Making a bootstrap see the offset charge of a loop of four Josephson junctions

Superconducting islands 1, 2 and 3 and the ground, 0, are joined by the junctions 1–0, 1–2, 2–3 (flux phase π) and 3–0. A junction of the default area, 1, has capacitance C and Josephson energy 2, in units of e²/2C. A further capacitance C joins each of 1–2 and 2–3. H = 4(n − g)ᵀc⁻¹(n − g) + V, where c is the capacitance matrix in units of C, nⱼ = −i ∂/∂φⱼ counts Cooper pairs, with no cut-off, the offset charges are g = (0.5, 0.75, 0.25), and
  V = −2 cos φ₁ − 2 cos φ₃ − 2 cos(φ₁ − φ₂) + 2 cos(φ₂ − φ₃).
Bound the ground energy E₀.

Bounds, including those on the charging energy, ε and the shift, are rounded outwards (lower ones down, upper ones up). Gaps and percentages come from the printed numbers.

Here c = [3, −2, 0; −2, 4, −2; 0, −2, 3], so the charging energy at g = 0 is (8n₁² + 12n₁n₂ + 8n₁n₃ + 9n₂² + 12n₂n₃ + 8n₃²)/3. With the offsets it is (128n₁² + 192n₁n₂ + 128n₁n₃ + 144n₂² + 192n₂n₃ + 128n₃² − 304n₁ − 360n₂ − 272n₃ + 245)/48. With uⱼ = exp(iφⱼ), n − g has the same commutators as n, so squares alone can't prove more than the ground energy at g = 0. But charges are integers, which makes each of these products P nonnegative:
  n₁(n₁ − 1), n₂(n₂ − 1), n₃(n₃ − 1), (n₁ + n₂ − 1)(n₁ + n₂ − 2), (n₁ + n₃)(n₁ + n₃ − 1), (n₂ + n₃ − 1)(n₂ + n₃ − 2), (n₁ − n₃)(n₁ − n₃ − 1), (n₁ − n₂)(n₁ − n₂ + 1), (n₂ − n₃)(n₂ − n₃ − 1), (n₁ + n₂ + n₃ − 1)(n₁ + n₂ + n₃ − 2)

Subtracting
  0.7(n₁ + n₂ + n₃ − 1)(n₁ + n₂ + n₃ − 2)
leaves the charging energy (472n₁² + 624n₁n₂ + 304n₁n₃ + 552n₂² + 624n₂n₃ + 472n₃² − 1016n₁ − 1296n₂ − 856n₃ + 889)/240, which is at least 0.175 for all real n. Its offset can only raise the energy, so E₀ ≥ 0.175 + min ε, where ε is the local energy of any exp F under (59n₁² + 78n₁n₂ + 38n₁n₃ + 69n₂² + 78n₂n₃ + 59n₃²)/30 + V. Take
  F = 0.5 cos φ₁ + 0.5 cos φ₃ + 0.5 cos(φ₁ − φ₂) − 0.5 cos(φ₂ − φ₃)
  ∂₁F = −0.5 sin φ₁ − 0.5 sin(φ₁ − φ₂)
  ∂₂F = 0.5 sin(φ₁ − φ₂) + 0.5 sin(φ₂ − φ₃)
  ∂₃F = −0.5 sin φ₃ − 0.5 sin(φ₂ − φ₃)
  ε = (−218 − 244 cos φ₁ − 244 cos φ₃ + 59 cos 2φ₁ + 38 cos(φ₁ + φ₃) − 18 cos(φ₁ − φ₃) − 280 cos(φ₁ − φ₂) + 280 cos(φ₂ − φ₃) + 59 cos 2φ₃ + 40 cos(2φ₁ − φ₂) − 40 cos(φ₁ + φ₂ − φ₃) + 40 cos(φ₁ − φ₂ − φ₃) − 40 cos(φ₂ − 2φ₃) + 50 cos(2φ₁ − 2φ₂) − 20 cos(φ₁ − 2φ₂ + φ₃) + 50 cos(2φ₂ − 2φ₃))/240
A sum of squares proves ε ≥ −3.14, so E₀ ≥ −2.965. On the charge states (−1, 2, 0), (0, 0, 1), (0, 1, 0), (0, 1, 1), (1, 0, 0), (1, 1, 0),
  H = [149/48, 0, −1, 0, 0, 0; 0, 101/48, 1, 0, 0, 0; −1, 1, 29/48, −1, −1, −1; 0, 0, −1, 77/48, 0, 0; 0, 0, −1, 0, 1.4375, 0; 0, 0, −1, 0, 0, 0.9375],
and the vector (0.23, −0.31, 1, 0.36, 0.38, 0.48) gives E₀ ≤ −1.1.

Level L imposes ⟨O†O⟩ ≥ 0 on products of up to L of V's exponentials, or up to L − 1 and one charge, and ⟨O†PO⟩ ≥ 0 on products of up to L − 1. The duals are checked exactly. The gap is the distance to the best upper bound, relative to the shift E₀(g) − E₀(0) ≈ 0.310.

L | free moments | lower bound without P | with P | gap | seconds
1 | 38 | −2.96 | −2.93 | 3.0 | 0.04
2 | 340 | −2.3646 | −2.1766 | 0.54 | 6

A trial state with all |nⱼ| ≤ 9 gives E₀ ≤ −2.01. At g = 0, the last bound without P and a similar trial state put E₀(0) in [−2.3646, −2.3246], so the shift lies in [0.148, 0.355]. At level 2 the heaviest term with P is about 0.47 O†PO, with P = (n₁ + n₂ + n₃ − 1)(n₁ + n₂ + n₃ − 2) and O ≈ 1 − 0.1u₁ − 0.2u₃ − 0.2u₃⁻¹ − 0.2u₁⁻¹ + 0.2u₁u₂⁻¹ − 0.1u₂u₃⁻¹ − 0.2u₂⁻¹u₃ + 0.1u₁⁻¹u₂, rounded to tenths and without any smaller terms.

kept at level 2 (selected cases) | lower bound | part of the full gain
no P | −2.3646 | 0%
only ⟨P⟩ ≥ 0 | −2.3415 | 12.3%
only single islands' P | −2.2943 | 37.4%
only P = n₁(n₁ − 1) | −2.3164 | 25.6%
only P = n₂(n₂ − 1) | −2.3593 | 2.8%
only P = n₃(n₃ − 1) | −2.3449 | 10.5%
only P = (n₁ + n₂ − 1)(n₁ + n₂ − 2) | −2.3449 | 10.5%
only P = (n₁ + n₃)(n₁ + n₃ − 1) | −2.3646 | 0%
only P = (n₂ + n₃ − 1)(n₂ + n₃ − 2) | −2.3646 | 0%
only P = (n₁ + n₂ + n₃ − 1)(n₁ + n₂ + n₃ − 2) | −2.2257 | 73.9%
everything | −2.1766 | 100%

The last optimum without P has ⟨n⟩ = g, and its least ⟨P⟩ is ⟨(n₁ + n₂ + n₃ − 1)(n₁ + n₂ + n₃ − 2)⟩ = −0.073, which no integer charge allows.

As the first offset varies, with the products P shifted to follow it:

g₁ | E₀, from level 2 and a trial state
0 | [−2.341, −2.284]
0.2 | [−2.318, −2.247]
0.4 | [−2.22, −2.10]
0.6 | [−2.18, −2.02]
0.8 | [−2.281, −2.200]